Three to six bosons with a Coulomb-plus-linear potential in two dimensions: energy bounds

N bosons move in the two-dimensional continuum at zero total momentum, with H = Σpᵢ²/2m + Σv(rᵢⱼ) and
v(r) = r − 0.25/r.
Units are ħ = m = 1. Bound the ground-state energy E for N = 3 to 6.

Bounds are rounded outwards (lower ones down, upper ones up), with pair levels rounded down, and ⟨h⟩ and its terms up. Percentages come from the printed numbers, and those after ≤ are rounded up.

Pair bounds. E is at least the number of pairs times the lowest level of h = −a∇² + v. Dropping each pair's overall motion gives a = 1/(N − 1); the Hall–Post identity Σ(pᵢ − pⱼ)² = NΣpᵢ² − (Σpᵢ)² drops nothing and gives a = 2/N. From above, exp(−Σrᵢⱼ²/2Ns) gives each pair ⟨h⟩ = a/2s + √(π/2) √s − 0.25 √(π/2)/√s. Percentages are gaps to the best upper bound, relative to the last trial state's ⟨T⟩, which is in the table of moments.

N = 3. With a = 0.5, E ≥ 3 × 0.8834 = 2.6502 (30%); with a ≈ 0.6667, E ≥ 3 × 1.0770 = 3.2310 (1.4%, 0.02 s). At s = 0.501, E ≤ 3 × (0.6654 + 0.4445) = 3.3297; a function of Σrᵢⱼ² reaches 3.2776.

N = 4. With a ≈ 0.3333, E ≥ 6 × 0.615 = 3.690 (44%); with a = 0.5, E ≥ 6 × 0.883 = 5.298 (2.6%, 0.01 s). At s = 0.389, E ≤ 6 × (0.6427 + 0.2794) = 5.5326; a function of Σrᵢⱼ² reaches 5.4509.

N = 5. With a = 0.25, E ≥ 10 × 0.422 = 4.220 (52%); with a = 0.4, E ≥ 10 × 0.735 = 7.350 (3.7%, 0.01 s). At s = 0.317, E ≤ 10 × (0.6310 + 0.1492) = 7.8020; a function of Σrᵢⱼ² reaches 7.6854.

N = 6. With a = 0.2, E ≥ 15 × 0.268 = 4.020 (59%); with a ≈ 0.3333, E ≥ 15 × 0.615 = 9.225 (4.6%, <0.01 s). At s = 0.266, E ≤ 15 × (0.6266 + 0.0389) = 9.9825; a function of Σrᵢⱼ² reaches 9.8274.

Upper bounds from sums of K Gaussians exp(−Σcᵢⱼrᵢⱼ²), symmetrized as needed:
system | K | E ≤ | gap to the best lower bound | time
N = 3 | 1 | 3.330 | 4.9% | 0.01 s
N = 3 | 4 | 3.261 | 1.5% | 0.1 s
N = 3 | 12 | 3.260 | 1.4% | 0.2 s
N = 3 | 32 | 3.260 | 1.4% | 1.5 s
N = 4 | 1 | 5.532 | 6.0% | 0.01 s
N = 4 | 4 | 5.403 | 2.7% | 0.2 s
N = 4 | 10 | 5.402 | 2.6% | 1.1 s
N = 4 | 24 | 5.402 | 2.6% | 5.7 s
N = 5 | 1 | 7.801 | 7.0% | 0.02 s
N = 5 | 2 | 7.604 | 3.9% | 0.6 s
N = 5 | 6 | 7.591 | 3.7% | 4.4 s
N = 5 | 14 | 7.590 | 3.7% | 30 s
N = 6 | 1 | 9.982 | 7.9% | 0.1 s
N = 6 | 2 | 9.687 | 4.8% | 6.2 s
N = 6 | 4 | 9.671 | 4.6% | 25 s
N = 6 | 7 | 9.669 | 4.6% | 71 s
Temple's inequality is not used, as it needs ⟨H²⟩, which for this potential and these states diverges.

Uncertified moments, in h's lowest level / in the last trial state:
N | ⟨T⟩ | rms r | R: probability of r < R
3 | 2.047 / 2.031 | 1.018 / 1.014 | 0.29: 0.102 / 0.095; 0.8: 0.502 / 0.494; 1.8: 0.944 / 0.948
4 | 3.993 / 3.928 | 0.8992 / 0.8921 | 0.25: 0.100 / 0.090; 0.7: 0.500 / 0.488; 1.6: 0.944 / 0.951
5 | 6.606 / 6.444 | 0.8127 / 0.8043 | 0.22: 0.098 / 0.085; 0.63: 0.501 / 0.485; 1.5: 0.953 / 0.961
6 | 9.940 / 9.614 | 0.7456 / 0.7363 | 0.2: 0.099 / 0.083; 0.57: 0.496 / 0.476; 1.4: 0.956 / 0.966
Dividing ⟨h⟩'s excess by h's even-parity gap bounds the chance that a pair is outside that level: (1.08667 − 1.0770)/1.8887 ≤ 0.52% for N = 3, (0.9004 − 0.883)/1.763 ≤ 0.99% for N = 4, (0.7590 − 0.735)/1.681 ≤ 1.5% for N = 5 and (0.6446 − 0.615)/1.622 ≤ 1.9% for N = 6.

Results. For N = 3, 3.2310 ≤ E ≤ 3.260. For N = 4, 5.298 ≤ E ≤ 5.402. For N = 5, 7.350 ≤ E ≤ 7.590. For N = 6, 9.225 ≤ E ≤ 9.669.